Sharing the kinetic energy among the terms of the potential 0.25√r + 0.5r³ + r⁶

In the continuum in three dimensions, H = −∇² + V(r) (ħ = 1, mass ½), with V(r) = 0.25√r + 0.5r³ + r⁶. Bound the lowest level E for ℓ = 0 and ℓ = 2 by splitting H into three one-term problems. Errors, in brackets, are relative to the kinetic energy.

Bounds are rounded outwards (lower ones down, upper ones up), and the scaled levels ε are rounded down. Errors come from the printed numbers.

Give each term a share x of T = −∇². The lowest level of a sum is at least the sum of the lowest levels, which by scaling are 0.25^(4/5) x^(1/5) ε for 0.25√r, 0.5^(2/5) x^(3/5) ε for 0.5r³ and x^(3/4) ε for r⁶. Each ε is the level for coefficients of unit size. It depends on λ, where the centrifugal term is (λ² − ¼)/r². Validated node counts bound ε from below. The best shares make ⟨T⟩ equal in the pieces' own ground states. Next, λ²/r² can have its own shares y, so that a piece's kinetic part is proportional to x(−d²/dr² − 1/(4r²)) + yλ²/r², and its own λ is λ√(y/x). The best y make the pieces agree on ⟨1/r²⟩ too. Moments are uncertified, as is a piece's slack, which is its energy in the true state minus its lowest level. Errors are measured from the middle of the true level's interval.

For ℓ = 0, λ = 0.5, and the true level has 4.90147 < E < 4.90148, ⟨T⟩ ≈ 3.40 and ⟨1/r²⟩ ≈ 3.95. With ε = 1.83339, 3.45056 and 4.33859, equal shares give 0.485 + 1.353 + 1.903, or E ≥ 3.74 (34%), and ⟨T⟩ ≈ 0.291, 2.43 and 4.28. Shares 0.0155, 0.145 and 0.8395 give 0.2628 + 0.8209 + 3.8051, or E ≥ 4.888 (0.40%), with ⟨T⟩ ≈ 3.39, 3.40 and 3.40, and ⟨1/r²⟩ ≈ 5.16, 4.28 and 3.86. With both kinds of share:
term | x | y | own λ | ε | level | ⟨1/r²⟩ | share of slack
0.25√r | 0.011 | 0.0261 | 0.77018 | 1.97593 | 0.26449 | 3.95 | 31%
0.5r³ | 0.14 | 0.171 | 0.55259 | 3.58813 | 0.83586 | 3.95 | 58%
r⁶ | 0.849 | 0.8029 | 0.48624 | 4.28778 | 3.79239 | 3.95 | 11%
This sums to E ≥ 4.8927 (0.26%), so y removes 35% of the error. The radial function exp(−½(r/b)²) has ⟨H⟩ ≈ 1.5/b² + 0.259263√b + 1.12838b³ + 13.125b⁶. At b = 0.652 that is 3.529 + 0.209 + 0.313 + 1.008, so E ≤ 5.06 (4.7%). The radial function exp(−½(r/b)^2.6) has ⟨H⟩ ≈ 2.23058/b² + 0.239206√b + 0.628973b³ + 3.41934b⁶. At b = 0.808 that is 3.4166 + 0.2150 + 0.3318 + 0.9515, so E ≤ 4.915 (0.40%).

For ℓ = 2, λ = 2.5, and the true level has 14.34932 < E < 14.34933, ⟨T⟩ ≈ 10.3 and ⟨1/r²⟩ ≈ 1.09. With ε = 2.65756, 9.14901 and 13.3541, equal shares give 0.70 + 3.59 + 5.86, or E ≥ 10.1 (41%), and ⟨T⟩ ≈ 0.422, 6.46 and 13.2. Shares 0.00614, 0.103 and 0.89086 give 0.3166 + 1.7728 + 12.2454, or E ≥ 14.334 (0.15%), with ⟨T⟩ ≈ 10.3, 10.3 and 10.3, and ⟨1/r²⟩ ≈ 1.25, 1.15 and 1.08. With both kinds of share:
term | x | y | own λ | ε | level | ⟨1/r²⟩
0.25√r | 0.003 | 0.00789 | 4.0543 | 3.10135 | 0.32013 | 1.09
0.5r³ | 0.083 | 0.115 | 2.9427 | 10.5136 | 1.78973 | 1.09
r⁶ | 0.914 | 0.87711 | 2.4490 | 13.0883 | 12.23469 | 1.09
This sums to E ≥ 14.3445 (0.047%), so y removes 69% of the error. The radial function r² exp(−½(r/b)^2.7) has ⟨H⟩ ≈ 6.40561/b² + 0.289377√b + 1.47313b³ + 12.8216b⁶. At b = 0.788 that is 10.3159 + 0.2569 + 0.7208 + 3.0697, so E ≤ 14.364 (0.14%).